Weighted clusters for the spin-1 bilinear-biquadratic model on the bond-decorated hyperhoneycomb lattice, J = (0.3, 1), b = 0.8

Spins 1 sit on the infinite hyperhoneycomb lattice with an extra site on every bond. Its 3D cell has ten sites (A1 to A4, B1, B2, C1 to C4), and C1(0,−1,0) is C1 shifted by (0,−1,0) cells. Each cell's twelve bonds form two symmetry classes:
class 1, J₁ = 0.3: A1–B1, A2–B2, A3–B1, A4–B2 (making three-site paths)
class 2, J₂ = 1: A1–C1, A1–C2, A2–C1(0,−1,0), A2–C2, A3–C3(0,0,1), A3–C4(−1,0,1), A4–C3, A4–C4 (making chains)
H = Σ J [Sᵢ·Sⱼ + b (Sᵢ·Sⱼ)²] counts each bond once, with b = 0.8 and ħ = 1. Bound the ground-state energy per site, e.

Bounds are rounded outwards (lower ones down, upper ones up). Unless stated otherwise, gaps and percentages come from the printed numbers.

Let c₁, c₂ be the means of ⟨S·S⟩ over each class and q₁, q₂ those of ⟨(S·S)²⟩ over each class. Then e = 0.12 c₁ + 0.8 c₂ + 0.096 q₁ + 0.64 q₂. One bond has S·S = −2, −1, 1 at total spin 0, 1, 2, with levels 0.36, −0.06, 0.54 in class 1; 1.2, −0.2, 1.8 in class 2. Term by term, e ≥ −(2/5) × 0.06 − (4/5) × 0.2 = −0.1840.

Any state bounds e from above. These repeat a unit along the given cell vectors, perhaps with commuting or disjoint gates on top, so that interval arithmetic can evaluate them on the infinite lattice.
optimized unit | repeated by | e ≤
ten unentangled spins | (1,0,0) (0,1,0) (0,0,1) | 0.552 + 10⁻⁶
two 10-site clusters | (1,1,0) (1,0,−1) (1,−1,0) | 0.2117
two 10-site clusters joined by four 3-site and one 2-site gate | (1,1,0) (1,0,−1) (1,−1,0) | 0.1860

For Anderson's cluster bound, spread one cell's total couplings, 1.2 for c₁, 8 for c₂, 0.96 for q₁ and 6.4 for q₂, over the matching terms in a cluster, to make an operator W. Averaged over its symmetry copies, ⟨W⟩ = 10e in the ground state, so e ≥ λ/10 for its lowest eigenvalue λ. The weights can be tuned, and other terms added with weights that cancel over equivalent places, since neither changes that average. These are six of 33 clusters tried with tuned weights, each the best trade-off of bound and simplicity in its size range, except IV, picked as a weaker contrast:
I, A1 with its three neighbours: A1, B1, C1, C2
II, C1 with its two neighbours and two further sites: C1, A1, A2(0,1,0), C2, B1
III, a class-2 bond with its three neighbours and two further sites: A1, C1, C2, B1, A2(0,1,0), C2(0,1,0), A2
IV, B1 with its two neighbours and four further sites: B1, A1, A3, C1, C2, C3(0,0,1), C4(−1,0,1)
V, C1 with its two neighbours and five further sites: C1, A1, A2(0,1,0), C2, B1, B2(0,1,0), C2(0,1,0), A2
VI, C1 with its two neighbours and six further sites: C1, A1, A2(0,1,0), C2, C2(0,1,0), B1, B2(0,1,0), A2, A1(0,1,0)

The table has certified lower bounds on e, with the number of free weights in brackets. The gap is from a row's best bound to the best trial state's energy, relative to 0.7953, that state's depth below the infinite-temperature energy 368/375.
cluster | sites | bonds by class | equal weights | tuned weights | added pair terms | added four-site terms | gap | seconds
I | 4 | 1+2 | −0.0435 | none free | none free | none free | 29% | <0.1
II | 5 | 1+3 | 0.0611 | 0.0869 (4) | 0.0884 (6) | 0.0884 (7) | 12% | <0.1
III | 7 | 1+5 | 0.0450 | 0.1047 (8) | 0.1063 (20) | 0.1087 (46) | 9.7% | 2
IV | 7 | 2+4 | −0.0434 | none free | none free | none free | 29% | <0.1
V | 8 | 2+5 | 0.0803 | 0.1124 (10) | 0.1147 (30) | 0.1152 (98) | 8.9% | 16
VI | 9 | 2+6 | 0.0937 | 0.1250 (4) | 0.1272 (12) | not run | 7.4% | 3
On VI, tuned weights close 34% of the gap from 0.0937 and added pair terms 2.4%. The 5 sites of II beat the 7 of IV by 0.1318.

Number the sites of VI from 1 to 9. Each row's terms share its weight evenly.
for | terms | equal weight | mean in a ground state of that W | tuned weight
c₁ | 2–6, 3–7 | 1.2 | −0.672 | 1.2
c₂ | 1–2, 1–3 | 8/3 | −0.807 | 3.9
c₂ | 2–4, 3–5 | 8/3 | −0.726 | 3.1
c₂ | 4–8, 5–9 | 8/3 | −0.969 | 1
q₁ | 2–6, 3–7 | 0.96 | 1.221 | 0.96
q₂ | 1–2, 1–3 | 32/15 | 1.156 | 3.1
q₂ | 2–4, 3–5 | 32/15 | 1.198 | 2.6
q₂ | 4–8, 5–9 | 32/15 | 1.041 | 0.7
Equal weights let c₂ be −0.969 on 4–8 but −0.726 on the equivalent 2–4. Tuning gives these two terms the weights 0.50 and 1.6, and both means become −0.836 in a mixture of the tuned W's lowest states. For total Sᶻ = 0, 1, 2, 3, 4, W's lowest levels are 1.2504, 1.2571, 1.2571, 1.2571, 1.9698, and no other sector goes below the least of them. With these rounded weights, interval Cholesky factorization proves W ≥ 1.2504, so e ≥ 0.1250.

That optimum still tells apart operators that the lattice makes equivalent. Added terms equalize the sets (a) and (b) in turn, each the best of up to four tried, using two of the eight further free weights.
set | added terms | mean just before its turn | weight
(a) | S·S on 1–6, 1–7 | −0.136 | −0.083
(a) | S·S on 4–6, 5–7 | 0.264 | 0.083
(b) | (S·S)² on 2–7, 3–6 | 1.337 | 0.07
(b) | (S·S)² on 6–8, 7–9 | 1.178 | −0.07
The eight earlier weights are now 1.2, 4.005, 2.894, 1.101, 0.96, 3.226, 2.322, 0.852. With this rounding, W ≥ 1.2713, so e ≥ 0.1271, a gain of 0.0021. With unrounded weights, the two steps bring 61% and 39% of the gain. The table's 0.1272 comes from a separate certificate, with all twelve free weights tuned to seven decimals.

The best lower bound is the table's entry for VI with added pair terms, whose certificate isn't printed. So 0.1272 ≤ e ≤ 0.1860, which is 0.3660 to 0.4248 below the unentangled state's 0.552. Diagonalizing 10 sites with periods (1,0,0) (0,1,0) (0,0,1) gives an uncertified 0.2242, which the upper bound rules out for the infinite lattice.
uncertified mean | optimum of cluster VI | best trial state | difference × coefficient in e
c₁ | −0.5016 | −0.4968 | 0.0006
c₂ | −0.8396 | −0.8425 | −0.0023
q₁ | 1.2723 | 1.3729 | 0.0097
q₂ | 1.1515 | 1.2308 | 0.0508
The last column adds up to 0.0588, which is cluster VI's gap.

Retuning cluster V, without added terms, at other values of b gives these bounds, beside its uncertified means:
b | e ≥ | c₁ | c₂ | q₁ | q₂
0.2 | −0.8025 | −0.95 | −1.38 | 1.92 | 2.31
0.4 | −0.4091 | −0.78 | −1.28 | 1.75 | 1.94
0.6 | −0.1172 | −0.61 | −1.01 | 1.51 | 1.36
1 | 0.3178 | −0.36 | −0.80 | 1.21 | 1.07
1.2 | 0.5146 | −0.31 | −0.77 | 1.17 | 1.04
1.6 | 0.8980 | −0.26 | −0.74 | 1.12 | 1.02
Used as a trial state at another b, the original ground state has energy e + (0.12 q₁ + 0.8 q₂)(b − 0.8), which can't be below that row's bound. Since e ≤ 0.1860, b = 0.4 gives 0.12 q₁ + 0.8 q₂ ≤ (−0.4091 − 0.1860)/(−0.4) ≤ 1.488.